Order of two Bloch levels at k = (1/2, 1/2, 0) in a monoclinic lattice with space group P2/c

A particle in the infinite continuum has H = −∇² + V, with

V = 0.8 C₁ + 0.4 C₂ − 0.8 C₃
C₁ = cos x cos y
C₂ = sin y sin z
C₃ = sin(x − z) sin y

The coordinates are the phases bᵢ·r of the cell's reciprocal basis, so ∇² = ∂x² + 0.5∂x∂z + 0.75∂y² + 2∂z², with energies in units of ħ²b₁²/2m. Reciprocal vectors G = (h, j, l) have integer entries, and |G|² = h² + 0.5hl + 0.75j² + 2l².

At Bloch vector k = (1/2, 1/2, 0), sector A is even under (x, y, z) → (x, −y, z + π) and (−x, −y, −z). Sector B is odd under (−x, y, −z + π) and (x, −y, z + π). Bound their lowest levels, E_A and E_B, and Δ = E_B − E_A.

Bounds are rounded outwards (lower ones down, upper ones up). Percentages, and bounds on Δ for this V, come from the printed numbers.

Term by term V ≥ −(0.8×1 + 0.4×1 + 0.8×1) = −2, and subdividing the cell proves V ≥ v = −1.45.

Sector A has symmetrized waves of kinetic energy 0.4375, 1.9375, 2.1875, …, of which 14 are needed.

function | kinetic energy t | mean square
f₁ = cos(x/2) cos(y/2) | 0.4375 | 1/4
f₂ = cos(x/2) cos(3y/2) | 1.9375 | 1/4
f₃ = sin(x/2 − z) sin(y/2) | 2.1875 | 1/4
f₄ = cos(3x/2) cos(y/2) | 2.4375 | 1/4
f₅ = sin(x/2 + z) sin(y/2) | 2.6875 | 1/4
f₆ = sin(3x/2 − z) sin(y/2) | 3.6875 | 1/4
f₇ = sin(x/2 − z) sin(3y/2) | 3.6875 | 1/4
f₈ = cos(3x/2) cos(3y/2) | 3.9375 | 1/4
f₉ = sin(x/2 + z) sin(3y/2) | 4.1875 | 1/4
f₁₀ = sin(3x/2 − z) sin(3y/2) | 5.1875 | 1/4
f₁₁ = cos(x/2 − 2z) cos(y/2) | 7.9375 | 1/4
f₁₂ = cos(3x/2 − 2z) cos(y/2) | 8.9375 | 1/4
f₁₃ = cos(x/2 − 2z) cos(3y/2) | 9.4375 | 1/4
f₁₄ = cos(3x/2 − 2z) cos(3y/2) | 10.4375 | 1/4

C₁f₁ = (1/4) f₁ + (1/4) f₂ + (1/4) f₄ + (1/4) f₈
C₂f₁ = −(1/4) f₃ + (1/4) f₅ − (1/4) f₇ + (1/4) f₉
C₃f₁ = (1/4) f₃ + (1/4) f₆ + (1/4) f₇ + (1/4) f₁₀
Vf₁ = 0.2 f₁ + 0.2 f₂ − 0.3 f₃ + 0.2 f₄ + 0.1 f₅ − 0.2 f₆ − 0.3 f₇ + 0.2 f₈ + 0.1 f₉ − 0.2 f₁₀
C₁f₃ = (1/4) f₅ − (1/4) f₆ − (1/4) f₉ + (1/4) f₁₀
C₂f₃ = −(1/4) f₁ + (1/4) f₂ + (1/4) f₁₁ − (1/4) f₁₃
C₃f₃ = (1/4) f₁ − (1/4) f₂ − (1/4) f₁₂ + (1/4) f₁₄
Vf₃ = −0.3 f₁ + 0.3 f₂ + 0.2 f₅ − 0.2 f₆ − 0.2 f₉ + 0.2 f₁₀ + 0.1 f₁₁ + 0.2 f₁₂ − 0.1 f₁₃ − 0.2 f₁₄

So f₁ has energy θ = 0.4375 + 0.2 = 0.6375, and squared couplings (after normalization) w₂ = 0.2² = 0.04, w₃ = 0.3² = 0.09, w₄ = 0.2² = 0.04, w₅ = 0.1² = 0.01, w₆ = 0.2² = 0.04, w₇ = 0.3² = 0.09, w₈ = 0.2² = 0.04, w₉ = 0.1² = 0.01 and w₁₀ = 0.2² = 0.04. Orthogonal to f₁ and f₃, H ≥ t + v ≥ 1.9375 − 1.45 = 0.4875. So E = 0.184 is a lower bound if the Schur complement of H − E on f₁ and f₃ is nonnegative. Each other function lowers that by at most the product of its couplings over t + v − E, which leaves 1/4 × [[a, b], [b, c]], with
a = 0.4535 − 0.04/0.3035 − 0.04/0.8035 − 0.01/1.0535 − 0.13/2.0535 − 0.04/2.3035 − 0.01/2.5535 − 0.04/3.5535 ≥ 0.1665
c = 2.0035 − 0.09/0.3035 − 0.04/1.0535 − 0.04/2.0535 − 0.04/2.5535 − 0.04/3.5535 − 0.01/6.3035 − 0.04/7.3035 − 0.01/7.8035 − 0.04/8.8035 ≥ 1.6097
|b| = |−0.3 − 0.06/0.3035 − 0.02/1.0535 − 0.04/2.0535 + 0.02/2.5535 + 0.04/3.5535| ≤ 0.5171
As a > 0 and ac ≥ b², E_A ≥ 0.184. From above, f₁ + u f₃ has energy (0.6375 − 0.6 u + 2.1875 u²)/(1 + u²), and u = 0.19 gives E_A ≤ 0.582.

Sector B starts at t = 0.4375, 1.9375, 2.1875, …, of which 15 are needed.

function | t | mean square
g₁ = sin(x/2) sin(y/2) | 0.4375 | 1/4
g₂ = sin(x/2) sin(3y/2) | 1.9375 | 1/4
g₃ = cos(x/2 − z) cos(y/2) | 2.1875 | 1/4
g₄ = sin(3x/2) sin(y/2) | 2.4375 | 1/4
g₅ = cos(x/2 + z) cos(y/2) | 2.6875 | 1/4
g₆ = cos(3x/2 − z) cos(y/2) | 3.6875 | 1/4
g₇ = cos(x/2 − z) cos(3y/2) | 3.6875 | 1/4
g₈ = sin(3x/2) sin(3y/2) | 3.9375 | 1/4
g₉ = cos(x/2 + z) cos(3y/2) | 4.1875 | 1/4
g₁₀ = sin(x/2) sin(5y/2) | 4.9375 | 1/4
g₁₁ = cos(3x/2 − z) cos(3y/2) | 5.1875 | 1/4
g₁₂ = cos(x/2 − z) cos(5y/2) | 6.6875 | 1/4
g₁₃ = sin(3x/2) sin(5y/2) | 6.9375 | 1/4
g₁₄ = cos(x/2 + z) cos(5y/2) | 7.1875 | 1/4
g₁₅ = cos(3x/2 − z) cos(5y/2) | 8.1875 | 1/4

C₁g₁ = (1/4) g₁ − (1/4) g₂ − (1/4) g₄ + (1/4) g₈
C₂g₁ = (1/4) g₃ − (1/4) g₅ − (1/4) g₇ + (1/4) g₉
C₃g₁ = (1/4) g₃ − (1/4) g₆ − (1/4) g₇ + (1/4) g₁₁
Vg₁ = 0.2 g₁ − 0.2 g₂ − 0.1 g₃ − 0.2 g₄ − 0.1 g₅ + 0.2 g₆ + 0.1 g₇ + 0.2 g₈ + 0.1 g₉ − 0.2 g₁₁
C₁g₂ = −(1/4) g₁ + (1/4) g₄ − (1/4) g₁₀ + (1/4) g₁₃
C₂g₂ = (1/4) g₃ − (1/4) g₅ − (1/4) g₁₂ + (1/4) g₁₄
C₃g₂ = (1/4) g₃ − (1/4) g₆ − (1/4) g₁₂ + (1/4) g₁₅
Vg₂ = −0.2 g₁ − 0.1 g₃ + 0.2 g₄ − 0.1 g₅ + 0.2 g₆ − 0.2 g₁₀ + 0.1 g₁₂ + 0.2 g₁₃ + 0.1 g₁₄ − 0.2 g₁₅

Here θ = 0.4375 + 0.2 = 0.6375, and w₂ = 0.2² = 0.04, w₃ = 0.1² = 0.01, w₄ = 0.2² = 0.04, w₅ = 0.1² = 0.01, w₆ = 0.2² = 0.04, w₇ = 0.1² = 0.01, w₈ = 0.2² = 0.04, w₉ = 0.1² = 0.01 and w₁₁ = 0.2² = 0.04. Keeping g₁ and g₂, with E = 0.429 below 2.1875 − 1.45:
a = 0.2085 − 0.01/0.3085 − 0.04/0.5585 − 0.01/0.8085 − 0.05/1.8085 − 0.04/2.0585 − 0.01/2.3085 − 0.04/3.3085 ≥ 0.0285
c = 1.5085 − 0.01/0.3085 − 0.04/0.5585 − 0.01/0.8085 − 0.04/1.8085 − 0.04/3.0585 − 0.01/4.8085 − 0.04/5.0585 − 0.01/5.3085 − 0.04/6.3085 ≥ 1.3386
|b| = |−0.2 − 0.01/0.3085 + 0.04/0.5585 − 0.01/0.8085 − 0.04/1.8085| ≤ 0.1953
As a > 0 and ac ≥ b², E_B ≥ 0.429. From above, g₁ + u g₂ has energy (0.6375 − 0.4 u + 1.9375 u²)/(1 + u²), and u = 0.15 gives E_B ≤ 0.608.

So far −0.153 ≤ Δ ≤ 0.424, which leaves the order open. Now let P project on a sector's n functions of least kinetic energy, listed above or not. Ritz's upper bound ignores the rest. Schur's lower bound keeps the couplings to them, but lowers V to −1.45 among them. Aronszajn's lowers W = V + 1.45 ≥ 0 to WP(PWP)⁻¹PW, and also bounds the second level, which Temple's inequality needs.

sector | n | Ritz (upper) | Schur | Aronszajn | Temple | (upper − best lower)/splitting | time
A | 1 | 0.64 | 0.18 | 0.24 | no bound | 492% | 4 ms
A | 3 | 0.54 | 0.35 | 0.37 | −0.08 | 209% | 6 ms
A | 7 | 0.472 | 0.439 | 0.440 | 0.396 | 39% | 7 ms
A | 16 | 0.4528 | 0.4500 | 0.4501 | 0.4370 | 3.3% | 9 ms
A | 36 | 0.45061 | 0.45048 | 0.45048 | 0.44949 | 0.16% | 18 ms
A | 82 | 0.45050000 | 0.45049927 | 0.45049928 | 0.45048757 | 0.00089% | 17 ms
B | 1 | 0.64 | 0.28 | 0.31 | no bound | 406% | 5 ms
B | 3 | 0.60 | 0.45 | 0.46 | 0.13 | 172% | 4 ms
B | 7 | 0.555 | 0.518 | 0.519 | 0.480 | 44% | 4 ms
B | 16 | 0.53248 | 0.53168 | 0.53170 | 0.52807 | 0.96% | 5 ms
B | 36 | 0.531916 | 0.531816 | 0.531818 | 0.531086 | 0.12% | 8 ms
B | 82 | 0.53182881 | 0.53182863 | 0.53182863 | 0.53182601 | 0.00022% | 17 ms

Hence 0.08132863 ≤ Δ ≤ 0.08132953, and A is lower. Among all the levels at this k (uncertified), E_A is band 3 and E_B is band 4.

First-order perturbation theory gives Δ = 0, missing the splitting. Second order gives 0.6375 − 0.04/1.5 − 0.09/1.75 − 0.04/2 − 0.01/2.25 − 0.13/3.25 − 0.04/3.5 − 0.01/3.75 − 0.04/4.75 ≈ 0.4724 for A, which is provably too high, by about 27% of |Δ|. For B it gives 0.6375 − 0.04/1.5 − 0.01/1.75 − 0.04/2 − 0.01/2.25 − 0.05/3.25 − 0.04/3.5 − 0.01/3.75 − 0.04/4.75 ≈ 0.5428, which is provably too high, by about 13% of |Δ|.

With λV in place of V, the two unrounded second-order sums predict Δ ≈ 0.07033 λ².

λ | predicted | certified Δ
−1 | 0.0703 | [0.0600, 0.0601]
0.25 | 0.00440 | [0.00457, 0.00458]
0.5 | 0.0176 | [0.0190, 0.0191]
1 | 0.0703 | [0.0813, 0.0814]
2 | 0.281 | [0.339, 0.340]
4 | 1.13 | [1.06, 1.07]